Extinction rate of a population with dormancy

Each site of an infinite chain is empty (0) or holds a particle (active, A, or dormant, D). Strings of adjacent sites change as follows:
A → 0 at rate 1
A → D at rate 1.5
D → A at rate 0.5
A0 → AA and 0A → AA at rate 0.25 each
Bound the gap α above the empty state: the supremum of the rates at which the mean particle number decays exponentially from every finite start.

Bounds are rounded outwards (lower ones down, upper ones up). Percentages come from the printed bounds.

Let [w] count the occurrences of a pattern w, with * for any site, and let a prime denote the expected rate of change. Empty sites can be eliminated, as in [A0] = [A] − [AA] − [AD]. Then
[A]′ = −2[A] + 0.5[D] − 0.5[AA] − 0.25[AD] − 0.25[DA]
[D]′ = 1.5[A] − 0.5[D]
[AA]′ = 0.5[A] − 5.5[AA] + 0.25[AD] + 0.25[DA] + 0.5[A*A] − 0.5[AAA] − 0.5[ADA]
[AD]′ = 1.5[AA] − 3[AD] + 0.5[DD] + 0.25[A*D] − 0.25[AAD] − 0.25[ADD]
[DA]′ = 1.5[AA] − 3[DA] + 0.5[DD] + 0.25[D*A] − 0.25[DAA] − 0.25[DDA]
[DD]′ = 1.5[AD] + 1.5[DA] − [DD]

Lower bounds. These equations need not close. It is enough to find a combination F, at least a multiple of the particle number, with F′ ≤ −γF in every finite configuration; then α ≥ γ.
- F = 4[A] + 5[D] has F′ = −0.5[A] − 0.5[D] − 2[AA] − [AD] − [DA]. On the configurations A, D, AA, AD, DA, DD, −F′/F is 0.13, 0.10, 0.38, 0.22, 0.22, 0.10. In general −F′ − 0.1F = 0.1[A] + 2[AA] + [AD] + [DA] ≥ 0, so α ≥ 0.1.
- F = 75[A] + 100[D] − 18[AA] − 20[AD] − 20[DA] − 23[DD] = 57[A] + 77[D] + 18[0A] + 21[0D] + [AD] + 2[D0] has F′ = −9[A] − 12.5[D] + 1.5[AA] + 2.25[AD] + 2.25[DA] + 3[DD] − 9[A*A] − 5[A*D] + 9[AAA] + 5[AAD] + 9[ADA] + 5[ADD] − 5[D*A] + 5[DAA] + 5[DDA]. On the configurations A, D, AA, AD, DA, DD, −F′/F is 0.12, 0.13, 0.13, 0.12, 0.12, 0.12. In general −F′ − 0.12F = 0.26[D] + 0.24[0D] + 0.66[AA] + 0.39[AD] + 0.15[DA] + 9[A0A] + 5[A0D] + 5[D0A] ≥ 0, so α ≥ 0.12.

Upper bounds. Ending the process once its particles span more than 2 sites only speeds the decay. The shapes A, D, AA, AD, DA, DD then have the generator G = [[−3,1.5,0.5,0,0,0], [0.5,−0.5,0,0,0,0], [2,0,−5.5,1.5,1.5,0], [0,1,0.5,−3.25,0,1.5], [0,1,0.5,0,−3.25,1.5], [0,0,0,0.5,0.5,−1]]. The vector f = (23, 34, 29, 37, 37, 44) has −Gf = (3.5, 5.5, 2.5, 5.75, 5.75, 7) ≤ 0.162f, so α ≤ 0.162. Widths 1, 2, 3, 5, 7 with f optimized give 0.230, 0.160, 0.137, 0.1264, 0.12515 (the last in 2 s).

An F with F′ ≥ −γF likewise gives α ≤ γ. Linear programs over the patterns up to each length, verified in integers, give:
length | α ≥ | α ≤ | seconds
1 | 0.104 | 0.178 | 0.2
2 | 0.12436 | 0.138 | 0.2
3 | 0.12495 | 0.1288 | 0.3
4 | 0.12499 | 0.1262 | 0.7
5 | 0.12499 | 0.12539 | 7

So 0.12499 ≤ α ≤ 0.12515, a width of 0.13% of the upper bound. Counts of single sites reach 83% of the upper bound.